Order of two Bloch levels at A in a tetragonal lattice with space group P4/mmm

A particle in the infinite continuum has H = −∇² + V, with

V = −0.6 C₁ + 0.3 C₂
C₁ = cos x cos z + cos y cos z
C₂ = cos x cos 2z + cos y cos 2z

The coordinates are the phases bᵢ·r of the cell's reciprocal basis, so ∇² = ∂x² + ∂y² + 0.25∂z², with energies in units of ħ²b₁²/2m. Reciprocal vectors G = (h, j, l) have integer entries, and |G|² = h² + j² + 0.25l².

At Bloch vector k = (1/2, 1/2, 1/2), sector A is even under (x, y, z) → (x, −y, z) and (x, y, −z), and odd under (−x, y, z). Sector B is even under (−x, y, z), (−y, −x, z) and (x, y, −z). Bound their lowest levels, E_A and E_B, and Δ = E_B − E_A.

Bounds are rounded outwards (lower ones down, upper ones up). Percentages, and bounds on Δ for this V, come from the printed numbers.

Term by term, V ≥ v = −(0.6×2 + 0.3×2) = −1.8.

Sector A has symmetrized waves of kinetic energy 0.5625, 1.0625, 2.0625, …, of which 15 are needed.

function | kinetic energy t | mean square
f₁ = sin(x/2) cos(y/2) cos(z/2) | 0.5625 | 1/8
f₂ = sin(x/2) cos(y/2) cos(3z/2) | 1.0625 | 1/8
f₃ = sin(x/2) cos(y/2) cos(5z/2) | 2.0625 | 1/8
f₄ = sin(3x/2) cos(y/2) cos(z/2) | 2.5625 | 1/8
f₅ = sin(x/2) cos(3y/2) cos(z/2) | 2.5625 | 1/8
f₆ = sin(3x/2) cos(y/2) cos(3z/2) | 3.0625 | 1/8
f₇ = sin(x/2) cos(3y/2) cos(3z/2) | 3.0625 | 1/8
f₈ = sin(3x/2) cos(y/2) cos(5z/2) | 4.0625 | 1/8
f₉ = sin(x/2) cos(3y/2) cos(5z/2) | 4.0625 | 1/8
f₁₀ = sin(3x/2) cos(3y/2) cos(z/2) | 4.5625 | 1/8
f₁₁ = sin(3x/2) cos(3y/2) cos(3z/2) | 5.0625 | 1/8
f₁₂ = sin(3x/2) cos(3y/2) cos(5z/2) | 6.0625 | 1/8
f₁₃ = sin(5x/2) cos(y/2) cos(z/2) | 6.5625 | 1/8
f₁₄ = sin(5x/2) cos(y/2) cos(3z/2) | 7.0625 | 1/8
f₁₅ = sin(5x/2) cos(y/2) cos(5z/2) | 8.0625 | 1/8

C₁f₁ = (1/4) f₄ + (1/4) f₅ + (1/4) f₆ + (1/4) f₇
C₂f₁ = (1/4) f₆ + (1/4) f₇ + (1/4) f₈ + (1/4) f₉
Vf₁ = −0.15 f₄ − 0.15 f₅ − 0.075 f₆ − 0.075 f₇ + 0.075 f₈ + 0.075 f₉
C₁f₄ = (1/4) f₁ + (1/4) f₂ + (1/4) f₄ + (1/4) f₆ + (1/4) f₁₀ + (1/4) f₁₁ + (1/4) f₁₃ + (1/4) f₁₄
C₂f₄ = (1/4) f₂ + (1/4) f₃ + (1/4) f₆ + (1/4) f₈ + (1/4) f₁₁ + (1/4) f₁₂ + (1/4) f₁₄ + (1/4) f₁₅
Vf₄ = −0.15 f₁ − 0.075 f₂ + 0.075 f₃ − 0.15 f₄ − 0.075 f₆ + 0.075 f₈ − 0.15 f₁₀ − 0.075 f₁₁ + 0.075 f₁₂ − 0.15 f₁₃ − 0.075 f₁₄ + 0.075 f₁₅

So f₁ has energy θ = 0.5625, and squared couplings (after normalization) w₄ = 0.15² = 0.0225, w₅ = 0.15² = 0.0225, w₆ = 0.075² = 0.005625, w₇ = 0.075² = 0.005625, w₈ = 0.075² = 0.005625 and w₉ = 0.075² = 0.005625. Orthogonal to f₁ and f₄, H ≥ t + v ≥ 1.0625 − 1.8 = −0.7375. So E = −0.74 is a lower bound if the Schur complement of H − E on f₁ and f₄ is nonnegative. Each other function lowers that by at most the product of its couplings over t + v − E, which leaves 1/8 × [[a, b], [b, c]], with
a = 1.3025 − 0.0225/1.5025 − 0.01125/2.0025 − 0.01125/3.0025 ≥ 1.278
c = 3.1525 − 0.005625/0.0025 − 0.005625/1.0025 − 0.005625/2.0025 − 0.005625/3.0025 − 0.0225/3.5025 − 0.005625/4.0025 − 0.005625/5.0025 − 0.0225/5.5025 − 0.005625/6.0025 − 0.005625/7.0025 ≥ 0.877
|b| = |−0.15 − 0.005625/2.0025 − 0.005625/3.0025| ≤ 0.155
As a > 0 and ac ≥ b², E_A ≥ −0.74. From above, f₁ + u f₄ has energy (0.5625 − 0.3 u + 2.4125 u²)/(1 + u²), and u = 0.081 gives E_A ≤ 0.56.

Sector B starts at t = 0.5625, 1.0625, 2.0625, …, of which eight are needed.

function | t | mean square
g₁ = cos(x/2) cos(y/2) cos(z/2) | 0.5625 | 1/8
g₂ = cos(x/2) cos(y/2) cos(3z/2) | 1.0625 | 1/8
g₃ = cos(x/2) cos(y/2) cos(5z/2) | 2.0625 | 1/8
g₄ = cos(3x/2) cos(y/2) cos(z/2) + cos(x/2) cos(3y/2) cos(z/2) | 2.5625 | 1/4
g₅ = cos(3x/2) cos(y/2) cos(3z/2) + cos(x/2) cos(3y/2) cos(3z/2) | 3.0625 | 1/4
g₆ = cos(x/2) cos(y/2) cos(7z/2) | 3.5625 | 1/8
g₇ = cos(3x/2) cos(y/2) cos(5z/2) + cos(x/2) cos(3y/2) cos(5z/2) | 4.0625 | 1/4
g₈ = cos(3x/2) cos(y/2) cos(7z/2) + cos(x/2) cos(3y/2) cos(7z/2) | 5.5625 | 1/4

C₁g₁ = (1/2) g₁ + (1/2) g₂ + (1/4) g₄ + (1/4) g₅
C₂g₁ = (1/2) g₂ + (1/2) g₃ + (1/4) g₅ + (1/4) g₇
Vg₁ = −0.3 g₁ − 0.15 g₂ + 0.15 g₃ − 0.15 g₄ − 0.075 g₅ + 0.075 g₇
C₁g₂ = (1/2) g₁ + (1/2) g₃ + (1/4) g₄ + (1/4) g₇
C₂g₂ = (1/2) g₁ + (1/4) g₄ + (1/2) g₆ + (1/4) g₈
Vg₂ = −0.15 g₁ − 0.3 g₃ − 0.075 g₄ + 0.15 g₆ − 0.15 g₇ + 0.075 g₈

Here θ = 0.5625 − 0.3 = 0.2625, and w₂ = 0.15² = 0.0225, w₃ = 0.15² = 0.0225, w₄ = 0.15²×2 = 0.045, w₅ = 0.075²×2 = 0.01125 and w₇ = 0.075²×2 = 0.01125. Keeping g₁ and g₂, with E = 0.06 below 2.0625 − 1.8:
a = 0.2025 − 0.0225/0.2025 − 0.045/0.7025 − 0.01125/1.2025 − 0.01125/2.2025 ≥ 0.012
c = 1.0025 − 0.09/0.2025 − 0.01125/0.7025 − 0.0225/1.7025 − 0.045/2.2025 − 0.01125/3.7025 ≥ 0.505
|b| = |−0.15 + 0.045/0.2025 − 0.0225/0.7025 + 0.0225/2.2025| ≤ 0.051
As a > 0 and ac ≥ b², E_B ≥ 0.06. From above, g₁ + u g₂ has energy (0.2625 − 0.3 u + 1.0625 u²)/(1 + u²), and u = 0.18 gives E_B ≤ 0.24.

So far −0.5 ≤ Δ ≤ 0.98, which leaves the order open. Now let P project on a sector's n functions of least kinetic energy, listed above or not. Ritz's upper bound ignores the rest. Schur's lower bound keeps the couplings to them, but lowers V to −1.8 among them. Aronszajn's lowers W = V + 1.8 ≥ 0 to WP(PWP)⁻¹PW, and also bounds the second level, which Temple's inequality needs.

sector | n | Ritz (upper) | Schur | Aronszajn | Temple | (upper − best lower)/splitting | time
A | 1 | 0.57 | −0.74 | −0.74 | no bound | 394% | 4 ms
A | 3 | 0.57 | 0.40 | 0.42 | 0.22 | 45% | 4 ms
A | 7 | 0.5355 | 0.5286 | 0.5288 | 0.5113 | 2.0% | 4 ms
A | 16 | 0.53215 | 0.53199 | 0.53200 | 0.53081 | 0.045% | 4 ms
A | 37 | 0.53203958 | 0.53203892 | 0.53203893 | 0.53202749 | 0.00020% | 7 ms
B | 1 | 0.27 | −0.77 | −0.75 | no bound | 307% | 4 ms
B | 3 | 0.231 | 0.132 | 0.138 | 0.118 | 28% | 3 ms
B | 7 | 0.20018 | 0.19936 | 0.19938 | 0.19672 | 0.24% | 4 ms
B | 16 | 0.199662 | 0.199651 | 0.199651 | 0.199568 | 0.0033% | 4 ms
B | 37 | 0.19965314 | 0.19965313 | 0.19965313 | 0.19965303 | 3.0×10⁻⁶% | 7 ms

Hence −0.33238645 ≤ Δ ≤ −0.33238579, and B is lower. Among all the levels at this k (uncertified), E_A is shared by bands 6 and 7 and E_B is band 2.

First-order perturbation theory gives Δ = −0.3. Second order gives 0.5625 − 0.045/2 − 0.01125/2.5 − 0.01125/3.5 ≈ 0.532286 for A, which is provably too high, by about 0.074% of |Δ|. For B it gives 0.2625 − 0.0225/0.5 − 0.0225/1.5 − 0.045/2 − 0.01125/2.5 − 0.01125/3.5 ≈ 0.172286, which is provably too low, by about 8.2% of |Δ|.

By Hellmann–Feynman, ⟨C⟩ is a level's slope in that term's amplitude. Every term has mean 0 in f₁. The means in the converged states are uncertified, and the last column is proved.

term | mean in state A | in g₁ | in state B | Δ without the term
C₁ | 0.11 | 1/2 | 0.74 | [−0.0561, −0.0560]
C₂ | 0.01 | 0 | 0.12 | [−0.416, −0.415]